Choosing moments to bound the energy of a 12-site piece of the triangular lattice in the Hubbard model

The sites, with one orbital each, lie on a triangular grid:

   1   2   3   4
 5       6       7
   8       9  10  11
    12

The 14 nearest-neighbour bonds are 1–2–3–4, 9–10–11, 1–5, 2–6, 3–6, 4–7, 5–8, 6–9, 7–10, 7–11 and 8–12. The Hamiltonian is H = −t Σ hᵢⱼ + Σ εᵢnᵢ + U Σ nᵢ↑nᵢ↓, where hᵢⱼ = Σσ (c†ᵢσ cⱼσ + h.c.) hops along a bond. Here t = 1 and U = 8, so energies are in units of t. The site energy εᵢ is −2 on site 8, and 0 elsewhere.

E₀ is the lowest energy of this finite lattice model with 12 electrons. Which of 10 families of constraints raise a lower bound on it most cheaply?

Bounds are rounded outwards (lower ones down, upper ones up), and in the table of candidates, shares between 1.5% and 2% are rounded down. Unless stated otherwise, gaps and percentages come from the printed numbers.

The one-electron levels are −2.795, −2.598, −2.092, −1, −0.963, 0, 0.374, 0.874, 1, 1.368, 1.832 and 2, so 12 free electrons close a shell below a gap of 0.374, at a total of −18.90. With the interaction, the best determinant found, which breaks spin symmetry with |n↑ − n↓| up to 0.97, gives E₀ ≤ −4.999, and a Lanczos vector of spin 0 over 853,776 determinants gives E₀ ≤ −6.113. Their difference, 1.114, serves as the correlation energy.

A ground state makes the matrix ⟨A†B⟩ positive semidefinite for A, B in any list of operators, and has ⟨A†(Σnᵢ − 12)⟩ = 0, so the least ⟨H⟩ under these conditions is a lower bound. The first list has 1, cᵢσ, nᵢ, nᵢ↑nᵢ↓, cᵢ↑cᵢ↓, the spins Sᵢ and their adjoints. Averaging over spin rotations and the symmetry (3↔6, 4↔9, 7↔10) leaves 309 unknown moments, and the bound is −17.820. No state has the optimal moments found. They make site 8 empty, single and double with probabilities p₀ = 0.000, p₁ = 1.000 and p₂ = 0.000, for which Cauchy–Schwarz limits √(⟨h₅₈⟩² + ⟨h₈,₁₂⟩²) to √(8p₁)(√p₀ + √p₂) = 0.00, yet they have √(1.024² + 1.694²) = 1.98.

At site 2 the equations of motion are
  [c₂↑, H] = −c₁↑ − c₃↑ − c₆↑ + 8n₂↓c₂↑,
  [n₂↓c₂↑, H] = 8n₂↓c₂↑ − (n₂↓c₁↑ − S⁻₂c₁↓ + c†₁↓c₂↑c₂↓) − (n₂↓c₃↑ − S⁻₂c₃↓ + c†₃↓c₂↑c₂↓) − (n₂↓c₆↑ − S⁻₂c₆↓ + c†₆↓c₂↑c₂↓).
They suggest some of these 10 candidates, each taken together with adjoints, spin-rotated images and i ↔ j:
- Hubbard operators: nᵢ↓cᵢ↑ on the 12 sites
- bond hops: c†ᵢσ cⱼσ′ on the 14 bonds
- bond pairs: cᵢσ cⱼσ′ on the 14 bonds
- spin-dressed electrons: Sᶻᵢcⱼ↑ + S⁻ᵢcⱼ↓ on the 14 bonds
- pair-dressed holes: c†ⱼ↓cᵢ↑cᵢ↓ on the 14 bonds
- spin-3/2 operators: S⁺ᵢcⱼ↓ on the 14 bonds
- assisted hops: Σσ (nᵢ,−σ − ½)c†ᵢσ cⱼσ on the 14 bonds
- distant charge dressings: nᵢcₖ↑ on the 15 pairs i, k two bonds apart
- distant pair dressings: c†ₖ↓cᵢ↑cᵢ↓ on the 15 pairs i, k two bonds apart
- two-site density matrices: ρ ⪰ 0 on the 14 bonds

Each round tries every candidate left. The table gives the share of the remaining gap that it closes, and in brackets the moments that it adds. Of those that close at least 2% and a third of the round's largest share, the best per added moment is kept. A row ends when its family is kept. We stop after six rounds. Figures for sets whose bounds aren't printed use unrounded values.

candidate | round 1 | round 2 | round 3 | round 4 | round 5 | round 6
Hubbard operators | 85% (123) | 70% (95)
bond hops | 85% (453) | 71% (435) | 13% (435) | 10% (400) | 0.1% (400) | 1% (374)
bond pairs | 71% (204) | 51% (186) | 1% (186) | <0.1% (173) | 0% (173) | 1.9% (138)
spin-dressed electrons | 0% (371) | 35% (343) | 61% (493)
pair-dressed holes | 58% (350) | 20% (332) | 9% (488) | 3% (785) | 4% (785)
spin-3/2 operators | 0% (249) | 19% (229) | 0.4% (229) | 25% (148)
assisted hops | 67% (763) | 52% (735) | 6% (726) | 0.1% (720) | 0.1% (720) | 1% (670)
distant charge dressings | 5% (396) | 1.9% (396) | 1% (525) | 1% (898) | 1% (898) | 3% (1235)
distant pair dressings | 3% (376) | 9% (376) | 1% (520) | 1% (853) | 1.7% (853) | 8% (1169)
two-site density matrices | 51% (28)

round | added | moments | largest block | seconds for the kept set | E₀ ≥ | gap/correlation energy
1 | two-site density matrices | 337 | 18 | 0.2 | −11.875 | 517%
2 | Hubbard operators | 432 | 18 | 0.2 | −7.833 | 154%
3 | spin-dressed electrons | 925 | 36 | 0.6 | −6.782 | 60%
4 | spin-3/2 operators | 1073 | 36 | 0.8 | −6.614 | 45%
5 | pair-dressed holes | 1858 | 54 | 2.9 | −6.593 | 43%
6 | distant pair dressings | 3027 | 72 | 11 | −6.554 | 40%

The spin-dressed electrons work together with the two-site density matrices: they raise the bound by under 0.001 in round 1, but by 2.013 in round 2. Once the Hubbard operators are in, the gain from bond hops falls from 4.065 to 0.225. Leaving one family out of the final set multiplies its gap by 1.01 (two-site density matrices), 5.1 (Hubbard operators), 3.4 (spin-dressed electrons), 1.40 (spin-3/2 operators), 1.12 (pair-dressed holes) and 1.09 (distant pair dressings).

Here are some uncertified moments of the optima found, beside the symmetry-averaged trial state's. Some spin correlations are left out.

moment | round 1 | round 2 | round 6 | trial state
⟨n₁⟩ | 1.001 | 1.000 | 1.000 | 0.998
⟨n₂⟩ | 1.000 | 0.999 | 0.998 | 0.989
⟨n₃⟩ | 0.998 | 0.999 | 0.997 | 1.004
⟨n₄⟩ | 1.002 | 1.003 | 1.004 | 1.003
⟨n₅⟩ | 0.997 | 0.981 | 0.985 | 0.988
⟨n₇⟩ | 0.998 | 0.997 | 0.999 | 1.005
⟨n₈⟩ | 1.008 | 1.044 | 1.042 | 1.038
⟨n₁↑n₁↓⟩ | 0.059 | 0.041 | 0.041 | 0.036
⟨n₂↑n₂↓⟩ | 0.058 | 0.051 | 0.047 | 0.041
⟨n₃↑n₃↓⟩ | 0.057 | 0.051 | 0.048 | 0.043
⟨n₄↑n₄↓⟩ | 0.059 | 0.046 | 0.045 | 0.041
⟨n₅↑n₅↓⟩ | 0.057 | 0.034 | 0.034 | 0.032
⟨n₇↑n₇↓⟩ | 0.057 | 0.050 | 0.047 | 0.042
⟨n₈↑n₈↓⟩ | 0.061 | 0.072 | 0.067 | 0.063
⟨h₁₂⟩ | 1.284 | 0.745 | 0.665 | 0.499
⟨h₁₅⟩ | 1.278 | 0.764 | 0.721 | 0.747
⟨h₂₃⟩ | 0.870 | 0.647 | 0.502 | 0.549
⟨h₃₄⟩ | 1.272 | 0.742 | 0.712 | 0.664
⟨h₃₆⟩ | 0.896 | 0.654 | 0.489 | 0.175
⟨h₄₇⟩ | 1.281 | 0.812 | 0.697 | 0.630
⟨h₅₈⟩ | 1.270 | 0.781 | 0.634 | 0.504
⟨S₁·S₂⟩ | – | – | −0.392 | −0.264
⟨S₁·S₅⟩ | – | – | −0.466 | −0.527
⟨S₂·S₃⟩ | – | – | −0.242 | −0.313
⟨S₃·S₄⟩ | – | – | −0.425 | −0.440
⟨S₃·S₆⟩ | – | – | −0.202 | 0.066
⟨S₄·S₇⟩ | – | – | −0.412 | −0.405

With the multipliers checked in interval arithmetic, the families kept give −6.554 ≤ E₀ ≤ −6.113. For other values of U, here is the bracket with the first list and Hubbard operators, and the share of it that one more family closes.

U | −8 | −2 | 1 | 2 | 4 | 16
E₀ ≤ | −56.153 | −26.246 | −15.935 | −13.382 | −9.486 | −4.124
E₀ ≥ | −57.362 | −26.751 | −16.184 | −14.091 | −11.075 | −5.315
bond hops | 4% | 2% | 5% | 10% | 12% | 9%
bond pairs | 0% | 0% | 0.1% | 1% | 0.3% | 2%
spin-dressed electrons | 16% | 31% | 55% | 57% | 55% | 68%
pair-dressed holes | 25% | 16% | 9% | 8% | 7% | 5%
spin-3/2 operators | 0% | 0% | 0% | 0% | 0% | 0%
assisted hops | 9% | <0.1% | 4% | 5% | 3% | 9%
distant charge dressings | 6% | 13% | 12% | 7% | 3% | 0.1%
distant pair dressings | 4% | 11% | 10% | 6% | 2% | 0.1%
two-site density matrices | 2% | 1% | 9% | 8% | 2% | 4%